Is there a complete gap above band 2 of a rectangular lattice with plane group pg?

An atom in the infinite continuum has H = −∇² + V with

V = cos x − sin x sin y − 0.6 sin 2y.

The coordinates are the phases bᵢ·r of the cell's reciprocal basis, so ∇² = ∂x² + 1.5∂y², with energies in units of ħ²b₁²/2m. Reciprocal vectors G = (h, j) have integer entries, and |G|² = h² + 1.5j². Bound Δ = min E₃(k) − max E₂(k), over the whole Brillouin zone of the primitive cell.

Bounds are rounded outwards (lower ones down, upper ones up), and squared distances are rounded up. Percentages and bounds on Δ come from the printed numbers, unless marked “before rounding” or “by slope”.

Term by term V ≥ −(1×1 + 1×1 + 0.6×1) = −2.6, and subdividing the cell proves V ≥ v = −1.86. Treated as separate oscillators (uncertified), the wells give Δ ≈ 1.5.

well at (in units of π) | per primitive cell | V | curvatures κ | quanta √(2κ) | lowest level
(0.78, 0.30) | 2 | −1.86 | 1.18, 4.29 | 1.54, 2.93 | 0.38

Symmetry and time reversal leave 1/4 of the zone, a quadrilateral with corners Γ = (0, 0), X = (1/2, 0), Y = (0, 1/2) and S = (1/2, 1/2), where |k|² ≤ 5/8. Plane waves up to a cutoff give upper bounds. On the rest H(k) ≥ d(G) = (|G| − |k|max)² − 1.86. If every d exceeds 1.3, subtracting Σ V|G⟩⟨G|V/(d − 1.3) over them (Schur) gives a lower matrix, whose levels below 1.3 are lower bounds at every k. Where a coarse search puts the edges, the two matrices give:

G² up to | waves | least d | E₂ at Γ | E₃ at (1/2, 3/10)
4 | 11 | (√5.5 − 0.791)² − 1.86 ≈ 0.6 | ≤ 0.484, no lower bound | ≤ 0.825, no lower bound
9 | 23 | (√10 − 0.791)² − 1.86 ≈ 3.8 | [0.430, 0.450] | [0.740, 0.756]
17.5 | 51 | (√22 − 0.791)² − 1.86 ≈ 13.3 | [0.442808, 0.442860] | [0.748654, 0.748701]
38.5 | 103 | (√40 − 0.791)² − 1.86 ≈ 28.8 | [0.442828, 0.442829] | [0.748668, 0.748669]

With 103 waves, the symmetry points and corners show that Δ ≤ 0.904 − 0.442 = 0.462:

k | levels for V = 0 | lower bands, roughly | E₂ | E₃
Γ | 0, 1 (×2) | −0.48 | [0.442, 0.443] | [1.035, 1.036]
X | 1/4 (×2), 7/4 (×4) | −0.45 | [0.305, 0.306] | [0.945, 0.946]
Y | 3/8 (×2), 11/8 (×4) | −0.14 | [−0.144, −0.143] | [1.176, 1.177]
S | 5/8 (×4) | −0.12 | [−0.119, −0.118] | [0.903, 0.904]

In between, use that H(k) − |k|² is affine in k. Cut the domain into six cells and freeze the two lowest states of each centre. Their top Ritz value is at least E₂ and convex in k, so the corners prove E₂ ≤ 0.583:

corners | top Ritz value there
Γ, (0, 1/4), (1/4, 1/4) | 0.583, 0.265, 0.268
Γ, (1/4, 0), (1/4, 1/4) | 0.530, 0.422, 0.328
(0, 1/4), Y, (1/4, 1/4) | 0.241, −0.101, 0.266
(1/4, 0), X, (1/4, 1/4) | 0.399, 0.356, 0.361
(1/4, 1/4), Y, S | 0.257, −0.056, −0.020
(1/4, 1/4), X, S | 0.250, 0.567, 0.046

For E₃, cut the domain afresh, and in each cell add to the lower matrix a large multiple of the projector on the centre's two lowest states. That has rank two, so the least eigenvalue μ is still at most E₃. For any point c, μ − |k − c|² is concave in k, so its least value at the corners bounds the whole cell. With rounded entries this gives E₃ ≥ 0.717, as the worst cell keeps the better bound that the same test gave on a larger cell, from which it was cut:

corners | μ there | c | squared distance to c | least difference | bound kept from a larger cell
Γ, Y, (1/4, 1/4) | 0.892, 1.093, 0.803 | (0.2, 0.2) | 0.100, 0.175, 0.007 | 0.792 | –
Γ, X, (1/4, 1/4) | 0.992, 0.903, 0.733 | (1/4, 1/4) | 0.157, 0.157, 0 | 0.733 | –
(1/4, 1/4), Y, S | 0.793, 1.099, 0.812 | (0.36, 0.36) | 0.031, 0.159, 0.049 | 0.762 | –
(1/4, 1/4), (3/8, 1/8), (1/2, 1/4) | 0.795, 0.824, 0.734 | (1/2, 1/4) | 0.063, 0.040, 0 | 0.732 | –
(1/4, 1/4), (1/2, 1/4), S | 0.798, 0.722, 0.847 | (1/2, 1/4) | 0.063, 0, 0.094 | 0.722 | –
(3/8, 1/8), X, (1/2, 1/4) | 0.844, 0.924, 0.694 | (1/2, 1/4) | 0.040, 0.094, 0 | 0.694 | 0.717 on (1/4, 1/4), X, (1/2, 1/4)

Conversely, E₂ ≥ 0.44282872 at Γ and E₃ ≤ 0.74618322 at about (0.500, 0.275), found by the bisection below, so Δ ≤ 0.30335450. The slack is the distance to that, as a share of its size. Now bisect the worst cell repeatedly, each half keeping its parent's bound if that is better. Here the corner values and distances aren't rounded. For comparison, the last column uses only that √(E + 1.86) has slope at most 1 in k, with at least as many cells.

cells | max E₂ ≤ | min E₃ ≥ | Δ ≥ | slack | time | Δ ≥, by slope
2 + 2 | 0.786 | 0.561 | −0.225 | 174% | 38 ms | −2.205
6 + 6 | 0.583 | 0.717 | 0.134 | 56% | 0.2 s | −1.129
24 + 24 | 0.4435 | 0.7453 | 0.3018 | 0.51% | 0.6 s | −0.279
100 + 100 | 0.44282875 | 0.74618310 | 0.30335435 | 4.9×10⁻⁵% | 2.8 s | 0.103

So 0.30335435 ≤ Δ ≤ 0.30335450, and the gap is complete. Before rounding, the cutoff's uncertainty in the two levels behind the upper bound makes up 91% of this interval. Discarding the cells whose bounds rule them out puts the maximum within 0.0016 of Γ and the minimum within 0.002 of (0.5, 0.275), up to symmetry, so the gap is indirect. The symmetry points and corners alone overestimate Δ by at least 0.903 − 0.443 − 0.3034 = 0.1566. The oscillator estimate is about 4.9 times the gap.

The same proof at other depths gives:

V scaled by | max E₂ | min E₃ | Δ
0.25 | [0.961, 0.963] | [0.681, 0.684] | [−0.282, −0.277]
0.5 | [0.844, 0.845] | [0.727, 0.728] | [−0.118, −0.116]
0.75 | [0.666, 0.667] | [0.751, 0.752] | [0.084, 0.086]
1 | [0.44282872, 0.44282875] | [0.74618310, 0.74618322] | [0.30335435, 0.30335450]

The gap opens between 0.5 and 0.75 times this depth.